A one-dimensional mixture of three Bose gases and one Fermi gas with contact repulsion

Spinless particles fill an infinite line, with ħ = 1, total density 1 and pair potentials λc δ(x − x′). We bound the ground-state energy per particle, E, at λ = 0.05, 0.2, 1 and 10.

Species | Density | Mass | c with A | c with B | c with C | c with D
A (boson) | 0.2 | 1 | 4 | 4 | 1 | 4
B (boson) | 0.2 | 2 | 4 | 6 | 1 | 0
C (boson) | 0.5 | 1 | 1 | 1 | 4 | 3
D (fermion) | 0.1 | 1 | 4 | 0 | 3 | –

Bounds on E and e(γ) are rounded outwards (lower ones down, upper ones up). Gaps come from the printed numbers.

A Lieb–Liniger gas of density n, inverse mass μ and coupling g has the energy density μn³e(γ)/2, with γ = g/(μn). Here e rises from γ at weak coupling to π²/3, and is enclosed from its integral equation, at the unrounded γ. The lowest state of any symmetry is bosonic, so this is a lower bound for any set of species that share μ and g. Split H into such pieces, where the μ's of those that hold a species add to at most its 1/mass, and the g's of those that hold a pair to at most its λc. The pieces' energies add to a lower bound. Like fermions never meet, so their coupling counts as ∞.

λ | Piece | n | μ | g | γ | e(γ) ≥ | Energy
0.05 | ABC | 0.9 | 0.2 | 0.05 | 0.278 | 0.2206 | 0.01608
0.05 | AB | 0.4 | 0.26 | 0.15 | 1.44 | 0.8385 | 0.00698
0.05 | CD | 0.6 | 0.8 | 0.15 | 0.313 | 0.2446 | 0.02113
0.05 | B | 0.2 | 0.04 | 0.1 | 12.5 | 2.461 | 0.00039
0.05 | D | 0.1 | 0.2 | ∞ | ∞ | 3.289 | 0.00033
So E ≥ 0.0449. Unused coupling: AD 0.2.
0.2 | ABC | 0.9 | 0.26 | 0.2 | 0.855 | 0.5658 | 0.0536
0.2 | AB | 0.4 | 0.24 | 0.42 | 4.38 | 1.658 | 0.0127
0.2 | AD | 0.3 | 0.26 | 0.166 | 2.13 | 1.093 | 0.0038
0.2 | CD | 0.6 | 0.74 | 0.6 | 1.35 | 0.8000 | 0.0639
0.2 | A | 0.2 | 0.24 | 0.014 | 0.292 | 0.2302 | 0.0002
So E ≥ 0.134. Unused coupling: AB 0.18, AD 0.634, BB 0.58.
1 | ABC | 0.9 | 0.37 | 1 | 3.00 | 1.352 | 0.1823
1 | AB | 0.4 | 0.126 | 1.1 | 21.8 | 2.764 | 0.0111
1 | AD | 0.3 | 0.37 | 1.66 | 15.0 | 2.570 | 0.0128
1 | CD | 0.6 | 0.626 | 3 | 7.99 | 2.145 | 0.1450
1 | A | 0.2 | 0.134 | 0.24 | 8.96 | 2.231 | 0.0012
1 | B | 0.2 | 0.004 | 3.9 | 4880 | 3.287 | 0.0001
1 | D | 0.1 | 0.004 | ∞ | ∞ | 3.289 | 7×10⁻⁶
So E ≥ 0.352. Unused coupling: AB 1.9, AD 2.34.
10 | ABC | 0.9 | 0.5 | 5.8 | 12.9 | 2.4804 | 0.4521
10 | ACD | 0.8 | 0.5 | 4.2 | 10.5 | 2.3449 | 0.3001
10 | D | 0.1 | 0.5 | ∞ | ∞ | 3.2898 | 0.0008
So E ≥ 0.753. Unused coupling: AA 30, AB 34.2, AD 35.8, BB 54.2, BC 4.2, CC 30, CD 25.8.

From above, a group of species shares one Lieb–Liniger wavefunction, with μ averaged over its particles and g over its pairs. Groups that overlap are independent, and add the mean field λc n n′ for each two of their species. Separate domains divide the line; n is then the density inside one, and its energy is weighted by its share.

λ | Group | Domain (share) | n | μ | g | γ | e(γ) ≤ | Energy
0.05 | AB | 1 (1) | 0.4 | 0.75 | 0.225 | 0.750 | 0.5103 | 0.01225
0.05 | C | 1 (1) | 0.5 | 1 | 0.2 | 0.400 | 0.3030 | 0.01894
0.05 | D | 1 (1) | 0.1 | 1 | ∞ | ∞ | 3.290 | 0.00165
Mean field adds 0.02150, so E ≤ 0.0544.
0.2 | AB | 1 (1) | 0.4 | 0.75 | 0.9 | 3.00 | 1.353 | 0.0325
0.2 | C | 1 (1) | 0.5 | 1 | 0.8 | 1.60 | 0.9024 | 0.0564
0.2 | D | 1 (1) | 0.1 | 1 | ∞ | ∞ | 3.290 | 0.0016
Mean field adds 0.0860, so E ≤ 0.177.
1 | A | 1 (0.74) | 10/37 | 1 | 4 | 14.8 | 2.565 | 0.0187
1 | C | 1 (0.74) | 25/37 | 1 | 4 | 5.92 | 1.908 | 0.2178
1 | B | 2 (0.26) | 10/13 | 0.5 | 6 | 15.6 | 2.595 | 0.0768
1 | D | 2 (0.26) | 5/13 | 1 | ∞ | ∞ | 3.290 | 0.0243
Mean field adds 0.1351, so E ≤ 0.473.
10 | AC | 1 (0.8) | 0.875 | 1 | 1360/49 | 31.7 | 2.913 | 0.7806
10 | B | 2 (0.2) | 1 | 0.5 | 60 | 120 | 3.183 | 0.1592
10 | D | 2 (0.2) | 0.5 | 1 | ∞ | ∞ | 3.290 | 0.0411
So E ≤ 0.981.

Method | λ = 0.05 | λ = 0.2 | λ = 1 | λ = 10
E ≥, pieces of one species (0.03 s per λ) | 0.0258 | 0.069 | 0.152 | 0.216
E ≥, pieces of up to two species (0.09 s) | 0.0416 | 0.121 | 0.305 | 0.516
E ≥, pieces of up to three species (0.1 s) | 0.0449 | 0.134 | 0.352 | 0.753
E ≥, pieces of up to four species (0.1 s) | 0.0449 | 0.134 | 0.352 | 0.753
E ≤, all independent | 0.0554 | 0.188 | 0.743 | 6.117
E ≤, one group | 1.4805 | 1.481 | 1.481 | 1.481
E ≤, all apart | 0.1217 | 0.327 | 0.809 | 1.346
E ≤, best grouping | 0.0544 | 0.177 | 0.473 | 0.981
best gap/upper bound | 17% | 24% | 26% | 23%